The scattering parameter of the tail 1/r⁶ − 1/r⁷ outside a hard core in two dimensions, |m| = 1, bounded by its Born series

In the continuum in two dimensions, H = −∇² + g v(r) (ħ = 1, mass ½), with v(r) = 1/r⁶ − 1/r⁷ outside a hard core at r = 1, where the wavefunction vanishes. At zero energy and |m| = 1 the radial function R approaches r − a/r. How tightly do N Born terms confine a at g = −72 and g = 800, and what changes with v divided by r²?

Bounds are rounded outwards (lower ones down, upper ones up), as is the limit on the eigenvalues x, but coefficients in formulas go to the nearest. Percentages, except shares of μ, come from the printed numbers.

Expand r R = Σ(−g)ⁿfₙ from the free solution f₀ = r² − 1. Later orders are bounded and solve −fₙ₊₁″ + fₙ₊₁′/r = v fₙ with fₙ₊₁(1) = 0. Then a = 1 + m₀g − m₁g² + m₂g³ − …, with mₙ = fₙ₊₁(∞).

v f₀ = 1/r⁴ − 1/r⁵ − 1/r⁶ + 1/r⁷
f₁ = 19/420 − 1/(8r²) + 1/(15r³) + 1/(24r⁴) − 1/(35r⁵)
m₀ = 19/420 ≈ 0.04523810
v f₁ = 19/(420r⁶) − 19/(420r⁷) − 1/(8r⁸) + 23/(120r⁹) − 1/(40r¹⁰) − 59/(840r¹¹) + 1/(35r¹²)
f₂ = 359/1455300 − 19/(10080r⁴) + 19/(14700r⁵) + 1/(384r⁶) − 23/(7560r⁷) + 1/(3200r⁸) + 59/(83160r⁹) − 1/(4200r¹⁰)
m₁ = 359/1455300 ≈ 0.0002466845
m₂ ≈ 1.917118×10⁻⁶, m₃ ≈ 1.559610×10⁻⁸, m₄ ≈ 1.280123×10⁻¹⁰, m₅ ≈ 1.052770×10⁻¹², m₆ ≈ 8.661797×10⁻¹⁵

These are moments of a positive measure μ on the eigenvalues x of the Birman–Schwinger kernel K = √v (−∇²)⁻¹ √v, and a − 1 = ∫ g dμ/(1 + gx). Here Tr K = 11/840 ≈ 0.013095 and Tr K² = 169/2328480 ≈ 0.000072580, which exceeds each x², so 0 < x < 1/117. For g > −117, Jensen's inequality for dμ shows that 1 + (19g/420)/(1 + 359g/65835) is below a for repulsion and above it for attraction. For x dμ it gives a ≤ 1 + 19g/420 − (359g²/1455300)/(1 + 0.00777154g). For (1 − 117x)dμ, whose mean is (m₁ − 117m₂)/(m₀ − 117m₁) ≈ 0.00136674, it gives a ≥ 1 + 0.0194931g/(1 + 0.00136674g) + 0.0257450g/(1 + g/117). With m₀m₂ − m₁² ≈ 2.5874×10⁻⁸, m₀m₃ − m₁m₂ ≈ 2.3261×10⁻¹⁰ and m₁m₃ − m₂² ≈ 1.7198×10⁻¹³, the two-point Gauss rule sharpens the first formula to 1 + (19g/420 + 0.000160026g²)/(1 + 0.00899045g + 6.64676×10⁻⁶ g²). Decimals are shown rounded, while these formulas, the Born sums and the bounds use unrounded ones. The tables use such rules for N moments, fixing nodes at the ends of the range as needed (Radau, Lobatto), and gaps are relative to a − 1 as found by direct integration.

At g = −72 the sector has no bound state, since 72 < 117:
N | Born sum | lower | upper | gap
1 | −2.257 | −7.47 | −2.25 | 83%
2 | −3.536 | −5.59 | −4.36 | 20%
3 | −4.252 | −5.377 | −5.16 | 3.5%
4 | −4.671 | −5.318 | −5.2704 | 0.76%
5 | −4.918 | −5.2859 | −5.27787 | 0.13%
6 | −5.065 | −5.27864 | −5.2781821 | 0.0073%
Direct integration (uncertified) gives −5.2781916, so the four-term sum misses by 9.7% and the Gauss rule by 0.12%.

At g = 800 the series diverges, its radius being below m₀/m₁ ≈ 183.4:
N | Born sum | lower | upper | gap
1 | 37.19 | 5.6 | 37.2 | 268%
2 | −120.7 | 7.7 | 17.1 | 80%
3 | 860.9 | 11.0 | 15.4 | 37%
4 | −5527 | 12.13 | 14.2 | 18%
5 | 36420 | 12.30 | 12.98 | 5.8%
6 | −239600 | 12.777 | 12.95 | 1.5%
7 | 1577000 | 12.783 | 12.8153 | 0.27%
Direct integration (uncertified) gives 12.8100, so the upper bound has 67% of the slack at N = 4.

With v divided by r²:
v f₀ = 1/r⁶ − 1/r⁷ − 1/r⁸ + 1/r⁹
f₁ = 41/5040 − 1/(24r⁴) + 1/(35r⁵) + 1/(48r⁶) − 1/(63r⁷)
m₀ = 41/5040 ≈ 0.008134921
v f₁ = 41/(5040r⁸) − 41/(5040r⁹) − 1/(24r¹²) + 59/(840r¹³) − 13/(1680r¹⁴) − 37/(1008r¹⁵) + 1/(63r¹⁶)
f₂ = 15161/726485760 − 41/(241920r⁶) + 41/(317520r⁷) + 1/(2880r¹⁰) − 59/(120120r¹¹) + 13/(282240r¹²) + 37/(196560r¹³) − 1/(14112r¹⁴)
m₁ = 15161/726485760 ≈ 0.00002086896
m₂ ≈ 6.604586×10⁻⁸, m₃ ≈ 2.149396×10⁻¹⁰
Now Tr K = 5/1008 ≈ 0.0049603 and Tr K² = 107/9434880 ≈ 0.000011341, so 0 < x < 1/296. For g > −296, 1 + 0.00244557g/(1 + 0.000673942g) + 0.00568935g/(1 + g/296) ≤ a ≤ 1 + 41g/5040 − 0.0000208690g²/(1 + 0.00316479g). At g = −72 that is 0.27363 ≤ a ≤ 0.27418, around the integrated 0.2738932, a gap of 0.076% instead of 3.5%. The Gauss rule 1 + (41g/5040 + 8.72499×10⁻⁶ g²)/(1 + 0.00363789g + 1.21367×10⁻⁶ g²) gives a ≤ 0.2738980. Numerically, the largest x is 1/305.3 instead of 1/121.5, and its share of μ 75% instead of 62%.